Building the Kantorovich potential of five electrons on 7 sites of a honeycomb lattice

A finite lattice model has five electrons, at most two per site. Along two unit vectors at 60°, the sites are A (3,0), B (4,0), C (1,1), D (2,1), E (4,1), F (0,2), G (2,2):

      A B
   C D   E
  F   G

The softened Coulomb pair energy 200/√(r² + 2) is rounded to w = 115, 89, 82, 67, 60, 53, 52 at squared distances r² = 1, 3, 4, 7, 9, 12, 13. A pair on one site has w = 141. The mean occupations are ρ = A 0.5, B 0.45, C 0.5, D 1.35, E 1.45, F 0.25, G 0.5. A plan is a mixture of configurations (lists of occupied sites) with these means, and V is the least mean repulsion of any plan. No quantum state with these occupations has less.

The pair energies are
    A   B   C   D   E   F   G
A 141 115  89 115  89  67  89
B     141  67  89 115  53  82
C         141 115  60 115  89
D             141  82  89 115
E                 141  52  89
F                     141  82
G                         141

Given any potential u on the sites, call a configuration's repulsion minus its sum of u its net energy. If c is the lowest of the 266 net energies, averaging gives V ≥ c + Σ u_i ρ_i. Start from u = 0. The lowest configuration is BEFFG, so V ≥ c = 115 + 53 + 53 + 82 + 52 + 52 + 89 + 141 + 82 + 82 = 801.

If every lowest configuration has at most k electrons in a set S, but ρ(S) > k, raising u on S by δ gains δ(ρ(S) − k), until a fuller configuration ties. Each step scans many sets for an S with a large gain. It lists the configurations that are lowest, then one that ties with them soonest and its present net energy.
1. S = ABDEG has ρ = 4.25 but gets 3 from BEFFG. ABEFG has 4 there, at 833, so δ = 32. Now u = (32, 32, 0, 32, 32, 0, 32), c = 705, V ≥ 841.
2. S = ABCDEG has ρ = 4.75 but gets at most 4 from ABEFG, BEFFG. ABCEG has 5 there, at 884 − 32 − 32 − 32 − 32 = 756, so δ = 51. Now u = (83, 83, 51, 83, 83, 0, 83), c = 501, V ≥ 879.25.
3. S = D has ρ = 1.35 but gets none from ABCEG, ABEFG, ACEEG. BDEFG has 1 there, at 848 − 83 − 83 − 83 − 83 = 516, so δ = 15. Now u = (83, 83, 51, 98, 83, 0, 83), c = 501, V ≥ 899.5.
4. S = ABDEG has ρ = 4.25 but gets 4 from ABCEG, ABEFG, ACEEG, BDEFG. ABDEG has 5 there, at 980 − 83 − 83 − 98 − 83 − 83 = 550, so δ = 49. Now u = (132, 132, 51, 147, 132, 0, 132), c = 305, V ≥ 911.75.
5. S = ACD has ρ = 2.35 but gets at most 2 from ABCEG, ABDEG, ABEFG, ACEEG, ADEEG, BDEFG. ACDEE has 3 there, at 922 − 132 − 51 − 147 − 132 − 132 = 328, so δ = 23. Now u = (155, 132, 74, 170, 132, 0, 132), c = 259, V ≥ 919.8.
6. S = F has ρ = 0.25 but gets none from ABCEG, ABDEG, ACDEE, ACEEG, ADDEE, ADEEG. ADEEF has 1 there, at 858 − 155 − 170 − 132 − 132 = 269, so δ = 10. Now u = (155, 132, 74, 170, 132, 10, 132), c = 259, V ≥ 922.3.
7. S = CDFG has ρ = 2.6 but gets 2 from ABCEG, ABDEG, ACDEE, ACEEG, ADDEE, ADEEF, ADEEG. BCDEG has 3 there, at 903 − 132 − 74 − 170 − 132 − 132 = 263, so δ = 4. Now u = (155, 132, 78, 174, 132, 14, 136), c = 251, V ≥ 924.7.
8. S = CDEFG has ρ = 4.05 but gets at most 4 from ABCEG, ABDEG, ACDEE, ACEEG, ADDEE, ADEEF, ADEEG, BCDEG, BDDEG. DDEEF has 5 there, at 892 − 174 − 174 − 132 − 132 − 14 = 266, so δ = 15. Now u = (155, 132, 93, 189, 147, 29, 151), c = 191, V ≥ 925.45.
9. S = ACDFG has ρ = 3.1 but gets 3 from ACDEE, ACEEG, ADDEE, ADEEF, ADEEG, BCDEG, BDDEG, DDEEF. ACDEG has 4 there, at 932 − 155 − 93 − 189 − 147 − 151 = 197, so δ = 6. Now u = (161, 132, 99, 195, 147, 35, 157), c = 173, V ≥ 926.05.
10. S = ABCDF has ρ = 3.05 but gets at most 3 from ACDEE, ACDEG, ACEEG, ADDEE, ADEEF, ADEEG, BCDEG, BDDEG, DDEEF. BDDEF has 4 there, at 881 − 132 − 195 − 195 − 147 − 35 = 177, so δ = 4. Now u = (165, 136, 103, 199, 147, 39, 157), c = 161, V ≥ 926.25.

The lowest configurations can now be mixed into ρ, and such a plan attains the bound:
probability | configuration | repulsion | sum of u
0.25 | ACDEE | 89 + 115 + 89 + 89 + 115 + 60 + 60 + 82 + 82 + 141 = 922 | 761
0.25 | BDDEG | 89 + 89 + 115 + 82 + 141 + 82 + 115 + 82 + 115 + 89 = 999 | 838
0.15 | ADEEF | 115 + 89 + 89 + 67 + 82 + 82 + 89 + 141 + 52 + 52 = 858 | 697
0.15 | BCDEG | 67 + 89 + 115 + 82 + 115 + 60 + 89 + 82 + 115 + 89 = 903 | 742
0.1 | ACDEG | 89 + 115 + 89 + 89 + 115 + 60 + 89 + 82 + 115 + 89 = 932 | 771
0.05 | BDDEF | 89 + 89 + 115 + 53 + 141 + 82 + 89 + 82 + 89 + 52 = 881 | 720
0.05 | DDEEF | 141 + 82 + 82 + 89 + 82 + 82 + 89 + 141 + 52 + 52 = 892 | 731
Hence V = 0.25·922 + 0.25·999 + 0.15·858 + 0.15·903 + 0.1·932 + 0.05·881 + 0.05·892 = 926.25, which is 331.07 below the mean field, ½Σ_ij w_ij ρ_i ρ_j ≈ 1257.32. Relative to that 331.07, the gap was 38% initially, 14% after step 2, 1.9% after step 5, 0.24% after step 8 and 0.060% after step 9.